Landau levels with both Rashba and Dresselhaus coupling

An electron in the continuum plane has H = ½π² + (σ_xπ_y − σ_yπ_x) + ½(σ_xπ_x − σ_yπ_y), with π = p + (−y, x) for a field B = 2, Pauli matrices σ and ħ = m = e = 1. With n the Landau index, the parity (−1)ⁿσ_z is conserved. Enclose E, the second Landau level of parity +1.

Bounds, including intermediate ones, are rounded outwards (lower ones down, upper ones up). Relative gaps and percentages come from the printed numbers.

The state (n, σ_z) has energy 2(n + ½). The Rashba term joins (n, ↑) to (n + 1, ↓), with the squared element 2·2·1²(n + 1) = 4(n + 1). The Dresselhaus term joins (n, ↓) to (n + 1, ↑), with (n + 1). The sector is a chain with energies aᵢ and bonds bᵢ from i to i + 1:
i | n, spin | aᵢ | bᵢ²
0 | 0, ↑ | 1 | 4
1 | 1, ↓ | 3 | 2
2 | 2, ↑ | 5 | 12
3 | 3, ↓ | 7 | 4
4 | 4, ↑ | 9 | 20
5 | 5, ↓ | 11 | 6
6 | 6, ↑ | 13 | 28
7 | 7, ↓ | 15 | 8
8 | 8, ↑ | 17 | 36
9 | 9, ↓ | 19 | 10
10 | 10, ↑ | 21 | 44
11 | 11, ↓ | 23 | 12

Cutting the chain gives upper bounds. For lower bounds, Cauchy–Schwarz trades each bond b of the tail for shifts −w and −b²/w of its two sites. If the tail then stays above ε, there are at most as many levels below ε as negative pivots dᵢ = aᵢ − ε − bᵢ²/dᵢ₊₁.

Keep 5 sites, with w alternating between 2.4 and 0.69 from b₄ on. Site 5 becomes 11 − 0.69 − 20/2.4 ≥ 1.976, and site 6 becomes 13 − 2.4 − 6/0.69 ≥ 1.904. Every two sites these rise by 0.67 and 1.1. At ε = 1.860:
  d₄ = 7.14 − 2.4 ≈ 4.74
  d₃ = 5.14 − 4/4.74 ≈ 4.29612
  d₂ = 3.14 − 12/4.29612 ≈ 0.34678
  d₁ = 1.14 − 2/0.34678 ≈ −4.6273
  d₀ = −0.86 + 4/4.6273 ≈ 0.0044
With one negative pivot, E ≥ 1.860. The plain cut at ε = 1.947 has
  d₄ = 7.053
  d₃ = 5.053 − 4/7.053 ≈ 4.48587
  d₂ = 3.053 − 12/4.48587 ≈ 0.37793
  d₁ = 1.053 − 2/0.37793 ≈ −4.239
  d₀ = −0.947 + 4/4.239 ≈ −0.0034
With two negative pivots, E ≤ 1.947.

Keep 10 sites, with w alternating between 0.61 and 2.2 from b₉ on. Site 10 becomes 21 − 2.2 − 10/0.61 ≥ 2.40655737, and site 11 becomes 23 − 0.61 − 44/2.2 ≥ 2.39000000. Every two sites these rise by 0.72 and 0.36. At ε = 1.86263580:
  d₉ = 17.1373642 − 0.61 ≈ 16.5274
  d₈ = 15.1373642 − 36/16.5274 ≈ 12.9592
  d₇ = 13.1373642 − 8/12.9592 ≈ 12.52004
  d₆ = 11.1373642 − 28/12.52004 ≈ 8.90095
  d₅ = 9.1373642 − 6/8.90095 ≈ 8.4632788
  d₄ = 7.1373642 − 20/8.4632788 ≈ 4.7742139
  d₃ = 5.1373642 − 4/4.7742139 ≈ 4.2995299
  d₂ = 3.1373642 − 12/4.2995299 ≈ 0.3463614
  d₁ = 1.1373642 − 2/0.3463614 ≈ −4.636951
  d₀ = −0.8626358 + 4/4.636951 ≈ 0.000000014
With one negative pivot, E ≥ 1.86263580. The plain cut at ε = 1.86263653 has
  d₉ = 17.13736347
  d₈ = 15.13736347 − 36/17.13736347 ≈ 13.036690279
  d₇ = 13.13736347 − 8/13.036690279 ≈ 12.523710784
  d₆ = 11.13736347 − 28/12.523710784 ≈ 8.901604398
  d₅ = 9.13736347 − 6/8.901604398 ≈ 8.4633276747
  d₄ = 7.13736347 − 20/8.4633276747 ≈ 4.774226797
  d₃ = 5.13736347 − 4/4.774226797 ≈ 4.299531467
  d₂ = 3.13736347 − 12/4.299531467 ≈ 0.346361685
  d₁ = 1.13736347 − 2/0.346361685 ≈ −4.63694728
  d₀ = −0.86263653 + 4/4.63694728 ≈ −0.000000024
With two negative pivots, E ≤ 1.86263653.

In exact arithmetic, with gaps relative to the cyclotron energy 2:
sites | first w | lower | upper | relative gap | seconds
2 | 1.7 | 1.0 | 4.3 | 1.7 | 0.03
3 | 2.9 | 1.7 | 3.5 | 0.90 | 0.04
4 | 0.88 | 1.84 | 2.11 | 0.14 | 0.03
5 | 2.4 | 1.860 | 1.947 | 0.044 | 0.03
6 | 0.68 | 1.8625 | 1.8715 | 0.0045 | 0.04
8 | 0.62 | 1.86263 | 1.86276 | 6.5e-5 | 0.04
10 | 0.61 | 1.86263580 | 1.86263653 | 3.7e-7 | 0.05
12 | 0.58 | 1.8626358288 | 1.8626358315 | 1.4e-9 | 0.04

The eigenstate's weights on sites 0 to 9 are about 0.14789, 0.02751, 0.45869, 0.29775, 0.05225, 0.01459, 0.00110, 2.0e-4, 9.4e-6 and 1.2e-6 (uncertified). They give ⟨σ_z⟩ ≈ 0.320. Second-order perturbation theory from site 1 gives 3 + 4/2 − 2/2 ≈ 4.000, which is above the best upper bound by 107% of 2.

The first three levels of each parity:
parity | level | lower | upper
+1 | 1 | −0.40142 | −0.40141
+1 | 2 | 1.86263 | 1.86264
+1 | 3 | 4.21100 | 4.21101
−1 | 1 | 0.07307 | 0.07308
−1 | 2 | 1.55621 | 1.55622
−1 | 3 | 3.44514 | 3.44515
The ground level has parity +1, and the first gap lies between 0.47448 and 0.47450.